Four spin-½ fermions on a ring with a well

Four spin-½ fermions (ħ = m = 1) move in the continuum on a ring of circumference 12, with −6 ≤ x ≤ 6, in the potential v(x) = −0.5χ[−0.25, 0.25], where χ is 1 on its interval and 0 elsewhere. They have the Rydberg-dressed repulsion w(r) = 0.5/[1 + r⁶] along the chord r = (12/π)|sin(πΔx/12)|. E is the lowest singlet without flux. What does a flux Φ of half a quantum do?

Bounds, including those on one-particle levels, are rounded outwards (lower ones down, upper ones up). Gaps come from the printed numbers.

The lowest one-particle levels are:
Φ | orbital | free wavenumber | energy to first order in v | certified at least
0 | 1 | 0 | 0 − 0.021 | −0.035
0 | 2, 3 | ±(1/6)π | 0.137 − 0.021 ± 0.021 | 0.097, 0.136
0 | 4, 5 | ±(1/3)π | 0.548 − 0.021 ± 0.020 | 0.509, 0.547
½ | 1, 2 | ±(1/12)π | 0.034 − 0.021 ± 0.021 | −0.021, 0.034
½ | 3, 4 | ±(1/4)π | 0.308 − 0.021 ± 0.020 | 0.268, 0.307
Dropping w gives E ≥ −2 × 0.035 + 2 × 0.097 = 0.124.

A preliminary trial state gives E ≤ 0.47. Bazley's inequality w ≥ P[P(w + c)⁻¹P]⁻¹P − c holds for any projection P and shift c > 0. If P keeps the orbital products with energy under the cutoff 0.47 + 6c, all others stay at or above 0.47, and a finite matrix gives the bound. Projected singly, the pairs in the orbitals (1,1,2,2), even or odd under exchange, would trade means for harmonic means:
pair | number | ⟨w⟩ | 1/⟨1/(w + 0.02)⟩ − 0.02
(1,1) even | 1 | 0.118 | 0.013
(1,2) odd | 3 | 0.0801 − 0.0749 ≈ 0.0052 | 0.0013
(1,2) even | 1 | 0.0801 + 0.0749 ≈ 0.1550 | 0.0183
(2,2) even | 1 | 0.132 | 0.013
First order is about 0.124 + 0.118 + 3 × 0.0052 + 0.1550 + 0.132 ≈ 0.545. The cutoff 0.59 keeps nine singlets and gives 0.209. The best trial state's main configurations in the first eight orbitals have these uncertified weights.
orbitals | energy | in that matrix's lowest state | in the best trial state
(1,1,2,2) | −2 × 0.035 + 2 × 0.097 = 0.124 | 0.9937 | 0.8518
(1,1,3,3) | −2 × 0.035 + 2 × 0.136 = 0.202 | 0.0029 | 0.0514
(2,2,3,3) | 2 × 0.097 + 2 × 0.136 = 0.466 | 0.0020 | 0.0254
(1,2,3,5) | −0.035 + 0.097 + 0.136 + 0.547 = 0.745 | left out | 0.0184
(1,2,2,4) | −0.035 + 2 × 0.097 + 0.509 = 0.668 | left out | 0.0148
(1,1,3,5) | −2 × 0.035 + 0.136 + 0.547 = 0.613 | left out | 0.0074
(1,2,3,3) | −0.035 + 0.097 + 2 × 0.136 = 0.334 | 0.0014 | 0.0046
all others | – | under 0.0005 | 0.0262

Rayleigh–Ritz gives upper bounds, and gaps are relative to w's effect, 0.339.
c | cutoff | states | lower | upper | gap | time
0.02 | 0.59 | 9 | 0.20 | 0.53 | 97% | 50 ms
0.1 | 1.07 | 25 | 0.33 | 0.49 | 47% | 60 ms
0.2 | 1.67 | 63 | 0.401 | 0.475 | 22% | 70 ms
0.5 | 3.47 | 269 | 0.452 | 0.465 | 3.8% | 0.13 s
1 | 6.47 | 933 | 0.4614 | 0.4634 | 0.59% | 0.70 s
At the fixed cutoff 3.47, c = 0.025 gives 0.392, c = 0.25 gives 0.444, c = 0.5 gives 0.452 and c = 0.55 gives only the omitted states' 3.47 − 6 × 0.55 = 0.17. Altogether 0.4614 ≤ E ≤ 0.4634.

The same method encloses the other states.
state | bound without w | main orbitals and weight | lower | upper | minus E
lowest triplet at Φ = 0 | 0.163 | (1,1,2,3), 94% | 0.4281 | 0.4303 | [−0.0353, −0.0311]
lowest quintet at Φ = 0 | 0.707 | (1,2,3,4), over 99% | 0.80506 | 0.80527 | [0.34166, 0.34387]
lowest singlet at Φ = ½ | 0.026 | (1,1,2,2), 92% | 0.3401 | 0.3419 | [−0.1233, −0.1195]
lowest triplet at Φ = ½ | 0.260 | (1,1,2,3), 90% | 0.5285 | 0.5309 | [0.0651, 0.0695]
lowest quintet at Φ = ½ | 0.588 | (1,2,3,4), over 99% | 0.68982 | 0.69003 | [0.22642, 0.22863]
The flux lowers the ground state by between 0.0862 and 0.0902. The ground state is a triplet at Φ = 0 and a singlet at Φ = ½.

Other repulsions give:
w | ground state at Φ = 0 | at Φ = ½ | shift
0.05/[1 + r⁶] | singlet [0.16661, 0.16674] | singlet [0.06542, 0.06555] | [−0.10132, −0.10106]
0.125/[1 + r⁶] | singlet [0.22434, 0.22493] | singlet [0.11815, 0.11877] | [−0.10678, −0.10557]
0.25/[1 + r⁶] | triplet [0.3074, 0.3093] | singlet [0.1988, 0.2007] | [−0.1105, −0.1067]
0.75/[1 + r⁶] | triplet [0.5245, 0.5326] | singlet [0.4527, 0.4595] | [−0.0799, −0.0650]